Weighted clusters for the spin-1/2 Heisenberg model on the checkerboard lattice, J = (1, 0.3)

Spins 1/2 sit on the infinite checkerboard lattice (a square lattice with both diagonals in every other square). Its 2D cell has two sites (A1, A2), and A2(1,0) is A2 shifted by (1,0) cells. Each cell's six bonds form two symmetry classes:
class 1, J₁ = 1: A1–A2, A1–A2(1,0), A1–A2(0,1), A1–A2(1,1) (making a connected net)
class 2, J₂ = 0.3: A1–A1(0,1), A2–A2(1,0) (making chains)
H = Σ J Sᵢ·Sⱼ counts each bond once, with ħ = 1. Bound the ground-state energy per site, e.

Bounds are rounded outwards (lower ones down, upper ones up), and a tiny safety margin can shift even round values. Unless stated otherwise, gaps and percentages come from the printed numbers.

Let c₁, c₂ be the means of ⟨S·S⟩ over each class. Then e = 2c₁ + 0.3 c₂. Adding angular momenta shows 4c₁ ≥ −3/2 on a four-arm star (A1, A2, A2(1,0), A2(0,1), A2(1,1)) and 2c₁ + c₂ ≥ −3/4 on a triangle (A1, A2, A1(0,−1)). Multiplying by 0.35 and 0.3 and summing gives e ≥ −0.7500.

Any state bounds e from above. These repeat a unit along the given cell vectors, perhaps with commuting or disjoint gates on top, so that interval arithmetic can evaluate them on the infinite lattice.
optimized unit | repeated by | e ≤
two unentangled spins | (1,0) (0,1) | −0.425 + 10⁻⁶
two spins with 6 commuting gates exp(−iθSᶻSᶻ), one a bond, in local axes | (1,0) (0,1) | −0.5754
one 16-site cluster | (2,2) (2,−2) | −0.5649
one 16-site cluster joined by three 4-site gates | (2,2) (2,−2) | −0.6027

For Anderson's cluster bound, spread one cell's total couplings, 4 for c₁ and 0.6 for c₂, over the matching terms in a cluster, to make an operator W. Averaged over its symmetry copies, ⟨W⟩ = 2e in the ground state, so e ≥ λ/2 for its lowest eigenvalue λ. The weights can be tuned, and other terms added with weights that cancel over equivalent places, since neither changes that average. These are six of 50 clusters tried with tuned weights, each the best trade-off of bound and simplicity in its size range, except IV, picked as a weaker contrast:
I, A1 with four of its six neighbours: A1, A2, A2(1,0), A2(0,1), A2(1,1)
II, a class-2 bond with six of its eight neighbours: A1, A1(0,1), A2(0,1), A2(1,1), A2, A2(1,0), A2(0,2), A2(1,2)
III, A1 with its six neighbours and four further sites: A1, A1(0,1), A1(0,−1), A2, A2(1,0), A2(0,1), A2(1,1), A2(0,−1), A2(1,−1), A2(0,2), A2(1,2)
IV, a class-1 square with its eight neighbours: A1, A2, A1(−1,0), A2(0,1), A1(0,1), A1(0,−1), A2(1,0), A2(−1,0), A1(−1,1), A1(−1,−1), A2(1,1), A2(−1,1)
V, A1 with its six neighbours and six further sites: A1, A1(0,1), A1(0,−1), A2, A2(1,0), A2(0,1), A2(1,1), A1(1,0), A1(−1,0), A1(1,1), A1(1,−1), A1(−1,1), A1(−1,−1)
VI, A1 with its six neighbours and eight further sites: A1, A1(0,1), A1(0,−1), A2, A2(1,0), A2(0,1), A2(1,1), A1(1,0), A1(−1,0), A1(0,2), A1(0,−2), A1(1,1), A1(1,−1), A1(−1,1), A1(−1,−1)

The table has certified lower bounds on e, with the number of free weights in brackets. The gap is from a row's best bound to the best trial state's energy, relative to that energy's magnitude, 0.6027.
cluster | sites | bonds by class | equal weights | tuned weights | added pair terms | added four-site terms | gap | seconds
I | 5 | 4+2 | −0.6751 | none free | none free | none free | 12% | <0.1
II | 8 | 8+4 | −0.6703 | −0.6530 (3) | none free | −0.6527 (6) | 8.3% | 0.2
III | 11 | 12+6 | −0.6678 | −0.6479 (4) | −0.6439 (7) | −0.6432 (55) | 6.7% | 2
IV | 12 | 16+8 | −0.7400 | −0.6565 (2) | −0.6451 (4) | −0.6446 (28) | 7.0% | 1
V | 13 | 16+8 | −0.6581 | −0.6403 (5) | −0.6326 (14) | not run | 5.0% | 0.9
VI | 15 | 16+10 | −0.6924 | −0.6403 (6) | −0.6294 (19) | not run | 4.4% | 13
On VI, tuned weights close 58% of the gap from −0.6924 and added pair terms 12%. The 11 sites of III beat the 12 of IV by 0.0014.

Number the sites of V from 1 to 13. Each row's terms share its weight evenly.
for | terms | equal weight | mean in a ground state of that W | tuned weight
c₁ | 1–4, 1–5, 1–6, 1–7 | 1 | −0.305 | 1.97
c₁ | 2–6, 2–7, 3–4, 3–5 | 1 | −0.352 | 0.69
c₁ | 4–9, 5–8, 6–9, 7–8 | 1 | −0.372 | 0.62
c₁ | 4–13, 5–11, 6–12, 7–10 | 1 | −0.413 | 0.72
c₂ | 1–2, 1–3 | 0.15 | 0.226 | 0.15
c₂ | 4–5, 6–7 | 0.15 | 0.161 | 0.09
c₂ | 8–10, 8–11, 9–12, 9–13 | 0.3 | 0.227 | 0.36
Equal weights let c₁ be −0.413 on 4–13 but −0.305 on the equivalent 1–4. Tuning gives these two terms the weights 0.18 and 0.49, and both means become −0.351 in a mixture of the tuned W's lowest states. For total Sᶻ = 1/2, 3/2, 5/2, 7/2, 9/2, W's lowest levels are −1.2806, −1.2806, −1.2806, −0.9835, −0.6193, and no other sector goes below the least of them. With these rounded weights, interval Cholesky factorization proves W ≥ −1.2807, so e ≥ −0.6404. The table's −0.6403 comes from a separate certificate, with the weights tuned to seven decimals.

That optimum still tells apart operators that the lattice makes equivalent. Added terms equalize the sets (a), (b) and (c) in turn, each the best of up to four tried, using five of the nine further free weights.
set | added terms | mean just before its turn | weight
(a) | S·S on 1–10, 1–11, 1–12, 1–13 | 0.173 | −0.292
(a) | S·S on 2–8, 2–9, 3–8, 3–9 | 0.221 | 0.209
(a) | S·S on 4–7, 5–6 | 0.187 | 0.083
(b) | S·S on 1–8, 1–9 | 0.201 | −0.115
(b) | S·S on 2–10, 2–12, 3–11, 3–13 | 0.234 | 0.243
(b) | S·S on 4–6, 5–7 | 0.204 | −0.128
(c) | S·S on 2–3 | 0.203 | −0.045
(c) | S·S on 10–11, 12–13 | 0.227 | 0.045
The seven earlier weights are now 2.022, 0.721, 0.589, 0.668, 0.176, 0.127, 0.297. With this rounding, W ≥ −1.2659, so e ≥ −0.6330, a gain of 0.0074. With unrounded weights, the three steps bring 48%, 46% and 6% of the gain. The table's −0.6326 comes from a separate certificate, with all 14 free weights tuned to seven decimals.

The best lower bound is the table's entry for VI with added pair terms, whose certificate isn't printed. So −0.6294 ≤ e ≤ −0.6027, which is 0.1777 to 0.2044 below the unentangled state's −0.425. Diagonalizing 20 sites with periods (3,−1) (1,3) gives an uncertified −0.6278.
uncertified mean | optimum of cluster VI | best trial state | difference × coefficient in e
c₁ | −0.3443 | −0.3302 | 0.0282
c₂ | 0.1976 | 0.1918 | −0.0017
The last column adds up to 0.0265, which differs from cluster VI's gap of 0.0267 owing to rounding.

Retuning cluster V, without added terms, at other values of J₂ gives these bounds, beside its uncertified means:
J₂ | e ≥ | c₁ | c₂
−0.3 | −0.7705 | −0.35 | 0.23
−0.1 | −0.7258 | −0.35 | 0.22
0.1 | −0.6823 | −0.35 | 0.21
0.5 | −0.6008 | −0.35 | 0.19
0.7 | −0.5654 | −0.34 | 0.16
1.1 | −0.5953 | −0.08 | −0.39
Used as a trial state at another J₂, the original ground state has energy e + (c₂)(J₂ − 0.3), which can't be below that row's bound. Since e ≤ −0.6027, J₂ = 0.7 gives c₂ ≥ (−0.5654 + 0.6027)/0.4 ≥ 0.093.